The spinless Salpeter equation for two quarks of mass 0.25 GeV in a Cornell potential with a Gaussian contact term

In the continuum in three dimensions (ħ = c = 1, r in GeV⁻¹), H = 2√(p² + 0.0625) + V(r), with V = −0.5/r + 0.18r − 0.6e^(−r²). Bound the lowest level E for ℓ = 0, 1 and 3. Gaps are relative to the kinetic energy, without the rest mass.

Bounds are rounded outwards (lower ones down, upper ones up). Gaps and other percentages come from the printed numbers.

Two local substitutes for the root give lower bounds. One is Herbst's inequality, which in the sector ℓ is |p| ≥ C/r with C = 2Γ(ℓ/2 + 1)²/Γ(ℓ/2 + ½)². It's applied after √(p² + 0.0625) ≥ s|p| + 0.25√(1 − s²) for any s in [0, 1]. The other uses that the square root is operator monotone: for any φ(r), 0.0625 + p² ≥ M = 0.0625 + φ′ + (2ℓ + 2)φ/r − φ², so H ≥ V + 2√M if M ≥ 0. From above, the root lies below each tangent (0.0625 + p² + μ²)/(2μ), which gives a Schrödinger operator, and Ritz's method can take it exactly in momentum space. All bounds are proved in interval arithmetic. Brackets show the gap to the best bound on the other side.

For ℓ = 0, where the kinetic energy is about 0.648 (uncertified):
- With C = 2/π and s = 0.93, V + 1.86C/r ≥ 0.6409, with its minimum at r ≈ 1.1, and the mass adds about 0.1838, so E ≥ 0.824 (65%).
- φ = 0.5/r gives M = 0.25/r² + 0.0625 and E ≥ 0.548 (107%), tightest at r ≈ 0.79.
- φ = 0.07/r + 4.5/(10 + r) gives M = 0.0651/r² + 0.0625 + 8.37/(r(10 + r)) − 24.75/(10 + r)² and E ≥ 1.102 (22%), tightest at r ≈ 2.4.
- φ = 0.07/r + 13/(10 + r) − 4.7/(5 + r) gives M = 0.0651/r² + 0.0625 − 8.742/(r(5 + r)) + 24.18/(r(10 + r)) − 17.39/(5 + r)² + 122.2/((10 + r)(5 + r)) − 182/(10 + r)² and E ≥ 1.151 (14%), tightest at r ≈ 0.72 and 3.2.
- The best φ solves a Klein–Gordon problem: a validated node count shows 0.0625 + p² ≥ max(1.188 − V, 0)²/4, so E ≥ 1.188 (8.4%).
- The nonrelativistic tangent μ = 0.25 adds 0.5 to the level of p²/0.25 + V, at most 1.0143, so E ≤ 1.515 (50%).
- The tangent μ = 0.54 adds about 0.6557 to the level of p²/0.54 + V, at most 0.6758, so E ≤ 1.332 (22%).
- The radial function e^(−0.58r) has ⟨V⟩ ≈ 0.1111 and ⟨p²⟩ = 0.3364, so Jensen's inequality would put its kinetic term below 1.2632. Its momentum density, ∝ p²/(p² + 0.3364)⁴, gives about 1.1330, so E ≤ 1.245 (8.8%).
- Polynomials of 4, 6 and 8 terms times e^(−1.2r) give E ≤ 1.24500, 1.24234 and 1.24215 (1.7 s).
So 1.188 ≤ E ≤ 1.24215, a gap of 8.4%. The last Ritz step gained 0.35% of that.

For ℓ = 1, where the kinetic energy is about 0.667 (uncertified):
- With C = π/2 and s = 0.88, V + 1.76C/r ≥ 1.2769, with its minimum at r ≈ 3.5, and the mass adds about 0.2375, so E ≥ 1.514 (42%).
- φ = 1.5/r gives M = 2.25/r² + 0.0625 and E ≥ 1.479 (48%), tightest at r ≈ 3.4.
- φ = 0.15/r + 0.23r e^(−0.2r) gives M = 0.4275/r² + 0.0625 + 1.081e^(−0.2r) − 0.046r e^(−0.2r) − 0.0529r²e^(−0.4r) and E ≥ 1.722 (11%), tightest at r ≈ 0.84 and 4.6.
- φ = 0.5/r + 0.28r e^(−0.2r) − 0.306r e^(−0.5r) gives M = 1.25/r² + 0.0625 + 1.12e^(−0.2r) − 0.056r e^(−0.2r) − 0.0784r²e^(−0.4r) − 1.224e^(−0.5r) + 0.153r e^(−0.5r) + 0.17136r²e^(−0.7r) − 0.093636r²e^(−r) and E ≥ 1.760 (5.6%), tightest at r ≈ 2.1 and 5.7.
- The best φ gives E ≥ 1.780 (2.6%).
- The nonrelativistic tangent μ = 0.25 adds 0.5 to the level of p²/0.25 + V, at most 1.6079, so E ≤ 2.108 (49%).
- The tangent μ = 0.58 adds about 0.6878 to the level of p²/0.58 + V, at most 1.1585, so E ≤ 1.847 (10%).
- The radial function r e^(−0.58r) has ⟨V⟩ ≈ 0.6238 and ⟨p²⟩ = 0.3364, so Jensen's inequality would put its kinetic term below 1.2632. Its momentum density, ∝ p⁴/(p² + 0.3364)⁶, gives about 1.1805, so E ≤ 1.805 (3.7%).
- Polynomials of 4, 6 and 8 terms times r e^(−0.8r) give E ≤ 1.79734, 1.79724 and 1.79724 (1.6 s).
So 1.780 ≤ E ≤ 1.79724, a gap of 2.6%. The last Ritz step gained under 0.1% of that.

For ℓ = 3, where the kinetic energy is about 0.920 (uncertified):
- With C = 9π/8 and s = 0.93, V + 1.86C/r ≥ 2.0912, with its minimum at r ≈ 5.8, and the mass adds about 0.18378, so E ≥ 2.274 (23%).
- φ = 4/r gives M = 12/r² + 0.0625 and E ≥ 2.252 (25%), tightest at r ≈ 5.7.
- φ = 0.2/r + 0.1709r e^(−0.1r) gives M = 1.36/r² + 0.0625 + 1.46974e^(−0.1r) − 0.01709r e^(−0.1r) − 0.02920681r²e^(−0.2r) and E ≥ 2.457 (2.9%), tightest at r ≈ 5.6.
- φ = 0.27/r + 0.23r e^(−0.1r) − 0.203r/√(4 + r²) gives M = 1.8171/r² + 0.0625 + 1.9458e^(−0.1r) − 0.023r e^(−0.1r) − 0.0529r²e^(−0.2r) − 1.71738/√(4 + r²) + 0.09338r²e^(−0.1r)/√(4 + r²) − 0.041209r²/(4 + r²) + 0.203r²/(4 + r²)^(3/2) and E ≥ 2.469 (1.6%), tightest at r ≈ 6.8.
- The best φ gives E ≥ 2.4764 (0.81%).
- The nonrelativistic tangent μ = 0.25 adds 0.5 to the level of p²/0.25 + V, at most 2.49906, so E ≤ 2.9991 (57%).
- The tangent μ = 0.71 adds about 0.79803 to the level of p²/0.71 + V, at most 1.72371, so E ≤ 2.5218 (4.9%).
- The radial function r³ e^(−0.7r) has ⟨V⟩ ≈ 1.06952 and ⟨p²⟩ = 0.49, so Jensen's inequality would put its kinetic term below 1.48661. Its momentum density, ∝ p⁸/(p² + 0.49)¹⁰, gives about 1.42440, so E ≤ 2.4940 (1.9%).
- Polynomials of 4, 6 and 8 terms times r³ e^(−r) give E ≤ 2.483905, 2.483889 and 2.483889 (2.0 s).
So 2.4764 ≤ E ≤ 2.483889, a gap of 0.81%. The last Ritz step gained under 0.1% of that.

The step from ℓ = 0 to ℓ = 1 is therefore between 0.537 and 0.610 GeV.